Building the Kantorovich potential of three electrons on 8 sites of a square lattice

A finite lattice model has three electrons, at most one per site. The sites are A (2,0), B (3,0), C (2,1), D (3,1), E (0,2), F (1,2), G (2,2), H (3,2):

      A B
      C D
  E F G H

The softened Coulomb pair energy 180/(r + 1) is rounded to w = 90, 75, 60, 56, 47, 45, 43, 39 at squared distances r² = 1, 2, 4, 5, 8, 9, 10, 13. The mean occupations are ρ = A 0.4, B 0.3, C 0.5, D 0.4, E 0.1, F 0.4, G 0.5, H 0.4. A plan is a mixture of configurations (lists of occupied sites) with these means, and V is the least mean repulsion of any plan. No quantum state with these occupations has less.

The pair energies are
   B  C  D  E  F  G  H
A 90 90 75 47 56 60 56
B    75 90 39 47 56 60
C       90 56 75 90 75
D          43 56 75 90
E             90 60 45
F                90 60
G                   90

Given any potential u on the sites, call a configuration's repulsion minus its sum of u its net energy. If c is the lowest of the 56 net energies, averaging gives V ≥ c + Σ u_i ρ_i. Start from the Hartree potential Σ_{j≠i} w_ij ρ_j, rounded: u = A 182, B 184, C 205, D 202, E 160, F 174, G 194, H 187. The lowest is BEH, with c = 144 − 184 − 160 − 187 = −387, so V ≥ −387 + 568.7 = 181.7.

If every lowest configuration has at most k electrons in a set S, but ρ(S) > k, raising u on S by δ gains δ(ρ(S) − k), until a fuller configuration ties. Each step scans many sets for an S with a large gain. It lists the configurations that are lowest, then one that ties with them soonest and its present net energy. A site written twice counts double, and is raised by 2δ.
1. S = CDFGH has ρ = 2.2 but gets 1 from BEH. BFH has 2 there, at 167 − 184 − 174 − 187 = −378, so δ = 9. Now u = (182, 184, 214, 211, 160, 183, 203, 196), c = −396, V ≥ 192.5.
2. S = ACFG has ρ = 1.8 but gets at most 1 from BEH, BFH, CDE, DEG. ADF has 2 there, at 187 − 182 − 211 − 183 = −389, so δ = 7. Now u = (189, 184, 221, 211, 160, 190, 210, 196), c = −403, V ≥ 198.1.
3. S = ABCG has ρ = 1.7 but gets 1 from ADF, AFH, BFH, CDE, DEG. ADG has 2 there, at 210 − 189 − 211 − 210 = −400, so δ = 3. Now u = (192, 187, 224, 211, 160, 190, 213, 196), c = −406, V ≥ 200.2.
4. S = CFG has ρ = 1.4 but gets 1 from ADF, ADG, AFH, BFH, CDE, DEG. BCF has 2 there, at 197 − 187 − 224 − 190 = −404, so δ = 2. Now u = (192, 187, 226, 211, 160, 192, 215, 196), c = −408, V ≥ 201.
5. S = CGH has ρ = 1.4 but gets at most 1 from ADF, ADG, AFH, BCF, BFH, CDE, CDF, DEG. BCG has 2 there, at 221 − 187 − 226 − 215 = −407, so δ = 1. Now u = (192, 187, 227, 211, 160, 192, 216, 197), c = −409, V ≥ 201.4.
6. S = CDFGGHH has ρ = 3.1 but gets at most 3 from ADG, AFH, BCF, BCG, BFH, CDE, CDF, DEG. CFH has 4 there, at 210 − 227 − 192 − 197 = −406, so δ = 3. Now u = (192, 187, 230, 214, 160, 195, 222, 203), c = −418, V ≥ 201.7.
7. S = ABCDEH has ρ = 2.1 but gets 2 from ADG, AFH, BCG, BFH, CDF, CFH, DEG. CEH has 3 there, at 176 − 230 − 160 − 203 = −417, so δ = 1. Now u = (193, 188, 231, 215, 161, 195, 222, 204), c = −420, V ≥ 201.8.

The lowest configurations can now be mixed into ρ, and such a plan attains the bound:
probability | configuration | repulsion | sum of u
0.3 | ADG | 75 + 60 + 75 = 210 | 630
0.2 | BCG | 75 + 56 + 90 = 221 | 641
0.1 | AFH | 56 + 56 + 60 = 172 | 592
0.1 | BFH | 47 + 60 + 60 = 167 | 587
0.1 | CDF | 90 + 75 + 56 = 221 | 641
0.1 | CEH | 56 + 75 + 45 = 176 | 596
0.1 | CFH | 75 + 75 + 60 = 210 | 630
Hence V = 0.3·210 + 0.2·221 + 0.1·172 + 0.1·167 + 0.1·221 + 0.1·176 + 0.1·210 = 201.8, which is 82.64 below the mean field, Σ_{i<j} w_ij ρ_i ρ_j = 284.44. Relative to that 82.64, the gap was 24% initially, 4.5% after step 2, 0.97% after step 4 and 0.12% after step 6.

Since c doesn't depend on ρ, the same u is a tangent bound for every other density:
charge moved | tangent bound | exact | an optimal plan
0.1 from H to G | 201.8 + 0.1·18 = 203.6 | 203.6 | 0.3 BCG + 0.2 ADG + 0.2 AFH + 0.1 CDF + 0.1 CFH + 0.1 DEG
0.2 from C to B | 201.8 − 0.2·43 = 193.2 | 193.4 | 0.3 ADG + 0.3 BFH + 0.2 BCG + 0.1 AFH + 0.1 CDE
0.3 from D to F | 201.8 − 0.3·20 = 195.8 | 199.3 | 0.2 AFH + 0.2 BCG + 0.2 CFH + 0.1 AEG + 0.1 AFG + 0.1 BFG + 0.1 CDF
0.4 from F to H | 201.8 + 0.4·9 = 205.4 | 214.4 | 0.2 ADG + 0.2 AGH + 0.2 BCH + 0.2 CDH + 0.1 BGH + 0.1 CEH